Stability against breakup of K⁺ K⁺ K⁻ π⁻

Four point charges move in continuous three-dimensional space, with H = Σ pᵢ²/2mᵢ + Σᵢ<ⱼ qᵢqⱼ/rᵢⱼ and ħ = 1. Particles 1 to 4 are K⁺, K⁺, K⁻, π⁻, with charges +1, +1, −1, −1 and masses 4.672, 4.672, 4.672, 1.321 in muon masses, so that energies are in muonic hartree. Only Coulomb forces act, and nothing decays. E is the bottom of the spectrum, at zero total momentum, with identical particles symmetric in space. Labels such as 13 name groups of particles. Is there a bound state, and by how much?

All bounds are rounded outwards (lower ones down, upper ones up), with T and the required −V rounded up. Percentages come from the printed numbers and, except the first trial function's, are rounded down.

By the HVZ theorem the continuum starts at the lowest breakup into two fragments. A trial energy proves binding only against lower bounds on those. A fragment with no attraction counts as 0, and a pair with attraction −g/r and ν = 1/mᵢ + 1/mⱼ has −g²/(2ν). Triples are bounded below by a verified local energy (Barta) or by their pairs. Upper bounds come from Gaussians or from their own breakups. Rounded outwards:
13 (K⁺ K⁻), 23: g = 1, ν = 1/4.672 + 1/4.672, energy −1.168
14 (K⁺ π⁻), 24: g = 1, ν = 1/4.672 + 1/1.321, energy [−0.51492, −0.51491]
123 (K⁺ K⁺ K⁻): [−1.23082, −1.22408], at least 4.8% below its pair 13
124 (K⁺ K⁺ π⁻): [−0.55486, −0.55186], at least 7.1% below its pair 14
134 (K⁺ K⁻ π⁻), 234: [−1.16960, −1.16800], not shown to be below its pair 13

The breakups, up to symmetry, are:
fragments | their charges | energy
13 + 24 | 0, 0 | [−1.68292, −1.68291]
123 + 4 | +1, −1 | [−1.23082, −1.22408]
134 + 2 | −1, +1 | [−1.16960, −1.16800]
124 + 3 | +1, −1 | [−0.55486, −0.55186]
12 + 34 | +2, −2 | 0
The lowest is 13 + 24.

A first trial function is exp(−Σ aᵢⱼrᵢⱼ²), with a₁₃ = a₂₃ = 0.68, a₁₄ = a₂₄ = 0.13 and the rest zero. Its kinetic energy is (3/2)Σaν ≈ (3/2)(2 × 0.68 × 0.4281 + 2 × 0.13 × 0.9710) ≈ 1.252. Each ⟨1/r⟩ is √(8/(πΩ)), where Ω is the pair's resistance in a network of conductances aᵢⱼ: Ω₁₂ = 2.469, Ω₁₃ = Ω₂₃ = 1.353, Ω₁₄ = Ω₂₄ = 4.463, Ω₃₄ = 4.581. The potential energy is 1.016 − 2 × 1.372 − 2 × 0.7554 + 0.7456 ≈ −2.493. The total, about −1.241, is 26% short of −1.68292.

Sums of such Gaussians, symmetrized and with every aᵢⱼ locally optimized as a random search adds terms, under a growing cap on their widths, give in ball arithmetic the upper bounds U. Margins are relative, and rounded down.
Gaussians | U | margin below −1.68292 | seconds
1 | −1.445 | −14.2% | 0.02
3 | −1.646 | −2.20% | 0.08
8 | −1.713 | 1.78% | 0.3
20 | −1.73921 | 3.34% | 0.9
60 | −1.74449 | 3.65% | 2.8
200 | −1.74492 | 3.68% | 15

U first passes −1.68292 with eight Gaussians. The system is bound, by at least 0.0620. A separate splitting of H into triples gives E ≥ −1.9619, so the binding energy is at most 0.279.

In the last trial state (⟨1/r⟩ is rounded so as to raise the energy, and ⟨r⟩ is uncertified):
pairs | qᵢqⱼ | ⟨1/r⟩ | ⟨r⟩ | ⟨r⟩ of the pair alone
12 | +1 | 0.80740 | 1.63 | –
13, 23 | −1 | 1.6293 | 1.10 | 0.642
14, 24 | −1 | 0.85445 | 1.74 | 1.46
34 | +1 | 0.67039 | 1.99 | –
Its potential energy is thus V ≤ −3.4897, and its kinetic energy is found to be T ≤ 1.7260/m₁ + 1.7260/m₂ + 2.8023/m₃ + 0.53669/m₄. For other masses the same state, best dilated, gives E ≤ −V²/(4T). That proves binding if it's below each breakup whose fragments don't have opposite charges, since a 1/r tail binds any that do. For example:
change | T | E ≤ | those breakups ≥ | verdict
m₁ × 0.8 | 1.8374 | −1.6569 | −1.6561 (14 + 23) | bound
m₁ × 1.25 | 1.6711 | −1.8218 | −1.8127 (13 + 24) | bound
m₃ × 0.8 | 1.8950 | −1.6065 | −1.5532 (13 + 24) | bound
m₃ × 1.25 | 1.6250 | −1.8735 | −1.8127 (13 + 24) | bound
m₄ × 0.8 | 1.8466 | −1.6487 | −1.5990 (13 + 24) | bound
m₄ × 1.25 | 1.6637 | −1.8299 | −1.7781 (13 + 24) | bound
m₁ and m₂ × 0.8 | 1.9297 | −1.5777 | −1.5263 (13 + 24) | bound
m₁ and m₂ × 1.25 | 1.5972 | −1.9061 | −1.8365 (13 + 24) | bound
At the original masses it's enough that −V ≥ 3.4274 > √(4 × 1.7450 × 1.68292). The repulsions add up to at most 1.478 and can only raise thresholds, so they could all be 4.2% stronger.

Suppose that only one level of the trial state's symmetry lay below ρ = −1.68292, which isn't proved. With the state's variance of 0.0642 and ρ − U ≥ 0.0620, Temple's inequality would give E ≥ −1.744923 − 0.0642/0.0620 ≥ −2.79, no better than −1.9619. A further calculation, which weights the residual by the inverse kinetic energy (Lehmann and Goerisch), would give −1.745885. Without the hypothesis, this shows only that some level lies between that value and ρ.